LiH₂⁴⁺ as an equilateral triangle: a lower bound from the local energy, built term by term

An electron moves around these fixed nuclei, with positions (x, y, z) in bohr:
  1: charge 3 at (0.08, 0, 0)
  2: charge 1 at (−1.13, 0.7, 0)
  3: charge 1 at (−1.13, −0.7, 0)
E is the ground-state energy. In atomic units, without the constant repulsion between the nuclei, H = −∇²/2 + V, where V is the sum over the nuclei of −(charge)/(distance from the nucleus). Write Δ for ∇².
A variational calculation with many Gaussians gives E ≈ −5.955 (computed). The task is to prove a lower bound without a basis set.

Terms that are alike share a coefficient, and are written as sums:
  Σ is over all the nuclei
  Σ_A is over nucleus 1
  Σ_B is over nuclei 2 and 3
  Σ_K is over the pairs (1, 2) and (1, 3), 1.4 apart
  Σ_L is over the pair (2, 3), 1.4 apart
  Σ_T is over the triple (1, 2, 3)
Inside a sum, a, b and d are the electron's distances from the first, second and third nucleus. So |∇a| = 1 and Δa = 2/a, and c = ∇a·∇b is the cosine of the angle between the directions to the two nuclei. Also r² = x² + y² + z².

The local energy of φ = exp(−S) is
  W = Hφ/φ = V + ΔS/2 − |∇S|²/2.
For any state ψ, integration by parts gives ⟨ψ|H − W|ψ⟩ = ∫|∇ψ − ψ∇φ/φ|²/2 ≥ 0, so E ≥ inf W (Barta's inequality). Here S must be finite inside the region. It may have cusps, but no kink across a surface, which would add a delta function to W. W is concave in the coefficients of S, so optimizing them is a convex problem with one constraint for each configuration, and only a few constraints are active. Adding a multiple of f to S changes W at the rate Δf/2 − ∇S·∇f. It can raise the best bound by at most its coefficient times the sum of these rates, weighted by the active constraints' Lagrange multipliers. Limits are for ε → 0⁺. Where W diverges, the constraint is that its leading coefficient is not negative, and the rates are those of that coefficient. The rates use the printed coefficients. Multipliers and optimized values are only computed. The multipliers add up to 1, apart from those where W diverges, and negligible ones are left out. “Proved” means that W ≥ the bound was verified for all configurations by interval arithmetic on boxes, with 1/r as a coordinate far away, and with each pole bounded through its coefficient. Proved bounds are rounded down, and the gaps and their percentages come from the bounds and E as printed.

Start with S = α Σ_A(a) + β Σ_B(a), a product of orbitals on all the nuclei. W's poles at the nuclei must not be negative, so α ≥ 3 and β ≥ 1. But far away all the ∇a are parallel, so |∇S|² tends to at least 25, and the best bound is only −25/2. S needs each cusp only near its own nucleus.

Each new term comes from a scan of simple ones, with additive constants sized from the variational calculation. Every candidate in turn is added, with all the coefficients roughly optimized, and one is picked by how close its bound comes to the computed E, with a penalty for a long formula. The other candidates shown are sampled afterwards, favouring those that gain, but leaving out any that beat it or nearly tie. Pairs of the candidates shown are tried too, though some may be skipped. A pair is kept only if it looks clearly better than those tried that include the term picked and have no tiny coefficient. The search also tries dropping a term that it added earlier. These tries are reported only when they are adopted.

Round 1. About 180 candidates are tried for a term γf, including these:
  f = ln(0.5 + r²), Δf = 6/(0.5 + r²) − 4r²/(0.5 + r²)².
  f = Σ_T(ln(a² + b² + d²)).
  f = ln(2 Σ_A(exp(−2.5a)) + Σ_B(exp(−2.5a))).
  f = ln(Σ(exp(−2.5a))), for which, with m for the sum, ∇m = Σ((−2.5 exp(−2.5a))∇a), Δm = Σ((6.25 − 5/a) exp(−2.5a)) and Δf = Δm/m − |∇m|²/m².
  f = x/(0.05 + r²), Δf = 8r²x/(0.05 + r²)³ − 10x/(0.05 + r²)².
  f = Σ_K((a − b)²/(a + b)²), Δf = Σ_K(4(a − b)/(a(a + b)²) − 4(a − b)/(b(a + b)²) + 4(1 − c)/(a + b)² − 4(a − b)²/(a(a + b)³) − 4(a − b)²/(b(a + b)³) + 12(1 + c)(a − b)²/(a + b)⁴).
  f = ln(5 Σ_A(exp(−1.5a)) + Σ_B(exp(−1.5a))).
With all the coefficients optimized again:
  f | best γ | bound
  ln(0.5 + r²) | no gain (meaning under about 1% of what is left to gain)
  Σ_T(ln(a² + b² + d²)) | no gain
  ln(2 Σ_A(exp(−2.5a)) + Σ_B(exp(−2.5a))) | −0.43 | −6.11
  ln(Σ(exp(−2.5a))) | −0.41 | −6.14
  x/(0.05 + r²) | no gain
  Σ_K((a − b)²/(a + b)²) | −0.41 | −7.54
  ln(5 Σ_A(exp(−1.5a)) + Σ_B(exp(−1.5a))) | −1.1 | −6.04
Keep ln(5 Σ_A(exp(−1.5a)) + Σ_B(exp(−1.5a))), so that S = α Σ_A(a) + β Σ_B(a) + γ ln(5 Σ_A(exp(−1.5a)) + Σ_B(exp(−1.5a))).
With γ = −1.14, β = 0.026 and α = 1.388, E ≥ −6.044 is proved, which leaves a gap of 0.089 to the computed E.
At the optimum, the active constraints are:
  (1) (−0.14, 0, 0.42), 0.47 from nucleus 1: multiplier 0.7
  (2) (0.27, 0, 0), 0.19 from nucleus 1: multiplier 0.28
  (3) (−1.28, 0.77, 0), 0.17 from nucleus 2: multiplier 0.02

Round 2. About 180 candidates are tried for a term δf, including these:
  f = Σ_B(ln(1 + a)), Δf = Σ_B(2/(a(1 + a)) − 1/(1 + a)²).
  f = Σ_L((a − b)²/(a + b)²), Δf = Σ_L(4(a − b)/(a(a + b)²) − 4(a − b)/(b(a + b)²) + 4(1 − c)/(a + b)² − 4(a − b)²/(a(a + b)³) − 4(a − b)²/(b(a + b)³) + 12(1 + c)(a − b)²/(a + b)⁴).
  f = √(0.5 + r²), Δf = 3/√(0.5 + r²) − r²/((0.5 + r²)√(0.5 + r²)).
  f = Σ_K(1/(a + b)), Δf = Σ_K(−2/(a(a + b)²) − 2/(b(a + b)²) + 4(1 + c)/(a + b)³).
  f = Σ_A(ln(1 + a)), Δf = Σ_A(2/(a(1 + a)) − 1/(1 + a)²).
  f = Σ_K(ab/(a + b)), Δf = Σ_K(2a/(b(a + b)) + 2b/(a(a + b)) + 2c/(a + b) − 2a(2 + c)/(a + b)² − 2b(2 + c)/(a + b)² + 4ab(1 + c)/(a + b)³).
With all the coefficients optimized again:
  f | rates at (1), (2), (3) | weighted sum | best δ | bound
  Σ_B(ln(1 + a)) | 0.52, −1.8, 1.6 | −0.11 | −0.18 | −6.033
  Σ_L((a − b)²/(a + b)²) | 0.18, 0.082, −2.9 | 0.091 | no gain
  √(0.5 + r²) | 0.093, 0.78, −2.1 | 0.24 | 0.040 | −6.037
  Σ_K(1/(a + b)) | 0.67, 1.4, 1.1 | 0.88 | 0.055 | −6.000
  Σ_A(ln(1 + a)) | −0.77, 1.4, −1.0 | −0.17 | −0.076 | −6.036
  Σ_K(ab/(a + b)) | −1.45, 2.61, 1.08 | −0.26 | −0.020 | −6.039
Keep Σ_K(1/(a + b)), so that S = α Σ_A(a) + β Σ_B(a) + γ ln(5 Σ_A(exp(−1.5a)) + Σ_B(exp(−1.5a))) + δ Σ_K(1/(a + b)).
With δ = 0.05, γ = −1.151, β = 0.048 and α = 1.406, E ≥ −6.003 is proved, which leaves a gap of 0.048.
At the optimum, the active constraints are:
  (1) (−0.07, 0, 0.54), 0.56 from nucleus 1: multiplier 0.97
  (2) (−1.44, 0.83, 0), 0.34 from nucleus 2: multiplier 0.03
  (3) (0.08 + ε, 0, 0), on nucleus 1: εW → α − 1.43γ − 1.02δ − 3 (to three digits), multiplier 1.2

Round 3. About 180 candidates are tried for a term ηf, including these:
  f = ln(Σ(exp(−2.5a))).
  f = ln(Σ(a)), for which, with m for the sum, ∇m = Σ((1)∇a), Δm = Σ(2/a) and Δf = Δm/m − |∇m|²/m².
  f = Σ_L(ln(0.5 + ab)), Δf = Σ_L(2a/(b(0.5 + ab)) + 2b/(a(0.5 + ab)) + 2c/(0.5 + ab) − a²/(0.5 + ab)² − b²/(0.5 + ab)² − 2abc/(0.5 + ab)²).
  f = Σ_L((a − b)⁴), Δf = Σ_L(8(a − b)³/a − 8(a − b)³/b + 24(1 − c)(a − b)²).
  f = Σ_L(ln(0.2 + ab)), Δf = Σ_L(2a/(b(0.2 + ab)) + 2b/(a(0.2 + ab)) + 2c/(0.2 + ab) − a²/(0.2 + ab)² − b²/(0.2 + ab)² − 2abc/(0.2 + ab)²).
  f = ln(0.2 Σ_A(exp(−4a)) + Σ_B(exp(−4a))).
With all the coefficients optimized again:
  f | rates at (1), (2), (3) | weighted sum | best η | bound
  ln(Σ(exp(−2.5a))) | 3.21, 0.734, −2.36 | 0.30 | 0.11 | −5.978
  ln(Σ(a)) | −0.55, −1.4, 0.36 | −0.14 | −0.013 | −5.999
  Σ_L(ln(0.5 + ab)) | −0.24, −1.6, 0 | −0.28 | −0.011 | −5.998
  Σ_L((a − b)⁴) | 0, −1.5, 0 | −0.045 | no gain
  Σ_L(ln(0.2 + ab)) | −0.36, −3.1, 0 | −0.44 | −0.0029 | −5.999
  ln(0.2 Σ_A(exp(−4a)) + Σ_B(exp(−4a))) | 6.2, 0.59, −3.9 | 1.4 | 0.014 | −5.984
Keep ln(Σ(exp(−2.5a))), so that S = α Σ_A(a) + β Σ_B(a) + γ ln(5 Σ_A(exp(−1.5a)) + Σ_B(exp(−1.5a))) + δ Σ_K(1/(a + b)) + η ln(Σ(exp(−2.5a))).
With η = 0.11, δ = 0.057, γ = −1.5, β = 0.043 and α = 1.1731, E ≥ −5.98 is proved, which leaves a gap of 0.025.

So far, S = 1.1731 Σ_A(a) + 0.043 Σ_B(a) − 1.5 ln(5 Σ_A(exp(−1.5a)) + Σ_B(exp(−1.5a))) + 0.057 Σ_K(1/(a + b)) + 0.11 ln(Σ(exp(−2.5a)))
gives E ≥ −5.98. The gap is 0.42% of the binding energy, −E.

The search went further. Those steps are left out, as each gained little or was not proved, but they did lead to a better bound. The best one proved is E ≥ −5.9736, which leaves a gap of 0.019, and comes from
  S = 1.154 Σ_A(a) + 0.0398 Σ_B(a) − 1.585 ln(5 Σ_A(exp(−1.5a)) + Σ_B(exp(−1.5a))) + 0.056 Σ_K(1/(a + b)) + 0.131 ln(Σ(exp(−2.5a))) + 0.009 ln(10 Σ_A(exp(−6a)) + Σ_B(exp(−6a))) + 0.0024y²/√(0.5 + r²).